Heat-bath dynamics of an Ising chain with second-neighbour coupling

Each site of an infinite chain has a spin + or −. A configuration's weight has a factor 1/3 for each pair of equal neighbours and 2 for each equal pair at distance 2. At rate 1 each site is redrawn given all the others. Bound the generator's gap Δ in equilibrium.

All bounds are rounded outwards (lower ones down, upper ones up), and net rates are rounded down. The percentage width comes from the printed bounds, as does the factor after “at least”, which is rounded down.

Minus the generator is H = Σhᵢ, with projectors hᵢ = 1 − (conditional average over site i). In each context, with a dot for that site, the odds of +:− are
4:9 in ++·++
1:9 in ++·+− −+·++
4:1 in ++·−+ +−·++
1:1 in ++·−− +−·+− −+·−+ −−·++
36:1 in +−·−+
9:1 in +−·−− −−·−+
1:36 in −+·+−
1:4 in −+·−− −−·+−
9:4 in −−·−−

Path coupling gives Δ ≥ κ if a one-site difference between two copies always heals faster, by κ, than it spreads. It spreads to a neighbour at the difference of that neighbour's two flip rates. The worst contexts, one for each net rate:
context | healing rate | spreading rates at offsets −2,−1,1,2 | net
+−−−·−−−+ | 1 | 27/370, 32/65, 32/65, 27/370 | −0.131
++++·−+−− | 1 | 27/130, 2/5, 2/5, 27/130 | −14/65
++++·+++− | 1 | 27/130, 32/65, 32/65, 27/370 | −0.266
++++·++++ | 1 | 27/130, 32/65, 32/65, 27/130 | −2/5
+++−·+−−+ | 1 | 3/10, 32/65, 32/65, 3/10 | −38/65
So it fails.

H² is H plus anticommutators, and only nearby ones can be negative. They obey {hᵢ,hⱼ} ≥ −c(hᵢ + hⱼ), with c the largest canonical correlation below 1 between the two sites, given the rest. The leading cases at each distance, one for each nonzero value:
context | joint weights | c²
++··++ | [[16,36], [36,9]] | 1152²/(52·45·52·45) = 1024/4225
++··+− | [[4,36], [9,9]] | 288²/(40·18·13·45) = 64/325
++··−+ | [[4,1], [36,1]] | 32²/(5·37·40·2) = 64/925
++··−− | [[1,1], [9,1]] | 8²/(2·10·10·2) = 4/25
+−··+− | [[4,144], [1,4]] | 128²/(148·5·5·148) = 1024/34225
++·+·++ | [[4,9], [9,81]] | 243²/(13·90·13·90) = 0.0431
++·+·+− | [[4,36], [9,324]] | 972²/(40·333·13·360) = 0.0152
++·+·−+ | [[4,1], [9,9]] | 27²/(5·18·13·10) = 81/1300
++·−·++ | [[4,1], [1,1]] | 3²/(5·2·5·2) = 9/100
++·−·−+ | [[36,1], [9,1]] | 27²/(37·10·45·2) = 81/3700
+−·−·−+ | [[324,9], [9,1]] | 243²/(333·10·333·10) = 0.00533
So c ≤ 32/65 and 0.3 at distances 1 and 2: H² ≥ (1 − 2Σc)H has coefficient −38/65 and fails.

The transfer matrix on ++, +−, −+, −− is [[2,3,0,0], [0,0,6,1], [1,6,0,0], [0,0,3,2]]/3. From (3x² + 4x − 3)(3x² − 8x + 3) = 0 its top eigenvalue is (4 + √7)/3, with left vector (1, 4.646, 4.646, 1) and right (1, 1.549, 1.549, 1). Unrounded, these give P(+++) = 0.018, P(++−) = 0.043, P(+−+) = 0.396, P(+−−) = 0.043, P(−++) = 0.043, P(−+−) = 0.396, P(−−+) = 0.043, P(−−−) = 0.018.

Upper bounds. A test function Σₓe^(ikx)uₓ gives Δ ≤ f/S, its Dirichlet form over its variance, per site. Below, [w] is 1 where the string w occurs and 0 elsewhere. For u = spin at k = π, f sums probability × rate × |change|² over one direction of each move that contributes: ++(−→+)++ 0.00374 × 4/13 × 4; ++(−→+)+− 0.0348 × 1/10 × 4; ++(−→+)−+ 0.00290 × 4/5 × 4; ++(−→+)−− 0.00125 × 1/2 × 4; −+(−→+)++ 0.0348 × 1/10 × 4; −+(−→+)+− 0.323 × 1/37 × 4; −+(−→+)−+ 0.0269 × 1/2 × 4; −+(−→+)−− 0.0116 × 1/5 × 4; +−(−→+)++ 0.00290 × 4/5 × 4; +−(−→+)+− 0.0269 × 1/2 × 4; +−(−→+)−+ 0.00897 × 36/37 × 4; +−(−→+)−− 0.00386 × 9/10 × 4; −−(−→+)++ 0.00125 × 1/2 × 4; −−(−→+)+− 0.0116 × 1/5 × 4; −−(−→+)−+ 0.00386 × 9/10 × 4; −−(−→+)−− 0.00166 × 9/13 × 4. S is the Fourier sum of the covariances at all distances, and both come from unrounded values. The best few distinct bounds from each length of string, with k the best multiple of π/2 or π/3 for each u:
u | mean | covariance at distance 0, 1, … | k | S | f | Δ ≤
spin | 0 | 1.00, −0.756, 0.659 | π | 10.88 | 0.2844 | 0.0262
[++] | 0.0610 | 0.0573, 0.0146, 0.00180 | 0 | 0.0930 | 0.105 | 1.13
[+−] | 0.439 | 0.246, −0.193, 0.165 | π | 2.737 | 0.1086 | 0.0397
[++−] | 0.0427 | 0.0408, −0.00182, −0.00182 | 0 | 0.0342 | 0.0414 | 1.22
[+−+] | 0.396 | 0.239, −0.157, 0.166 | π | 2.60 | 0.0903 | 0.0348
[+−+−] | 0.358 | 0.230, −0.128, 0.164, −0.128 | π | 2.468 | 0.1284 | 0.0521
Optimizing u on 3, 4, 5, 7, 9 sites (4, 8, 16, 64, 256 parameters, 0.4 s) gives Δ ≤ 0.0257, 0.0251, 0.0249, 0.0247, 0.0247 at k = π.

Lower bounds. Let εₘ be the least nonzero level of m consecutive terms with the worst fixed boundary. Terms more than 2 apart commute, so their products are ≥ 0, and ‖h‖ ≤ 1. Squaring the block and adding its translates, as Knabe did, then gives Δ ≥ (mεₘ − 2²)/(m − 2), which no length below makes positive. A semidefinite program also finds a γ for which H² − γH splits into positive m-term pieces and positive distant products, so Δ ≥ γ.
m | largest matrix | εₘ ≥ | that boundary | unknowns in the program | γ | seconds
3 | 8 | 0.2607 | ++…−− | 96 | fails (≈ −0.030) | 0.03
4 | 16 | 0.1817 | ++…++ | 448 | 0.00531 | 0.1
5 | 32 | 0.1347 | ++…−− | 1920 | 0.0165 | 2
6 | 64 | 0.1084 | ++…++ | 7936 | 0.0210 | 73
7 | 128 | 0.0910 | ++…−− | – | not run | 0.08
8 | 256 | 0.0789 | ++…++ | – | not run | 0.4

So 0.0210 ≤ Δ ≤ 0.0247, a width of 15% of the upper bound. The level ε₈ exceeds Δ by a factor of at least 3.1.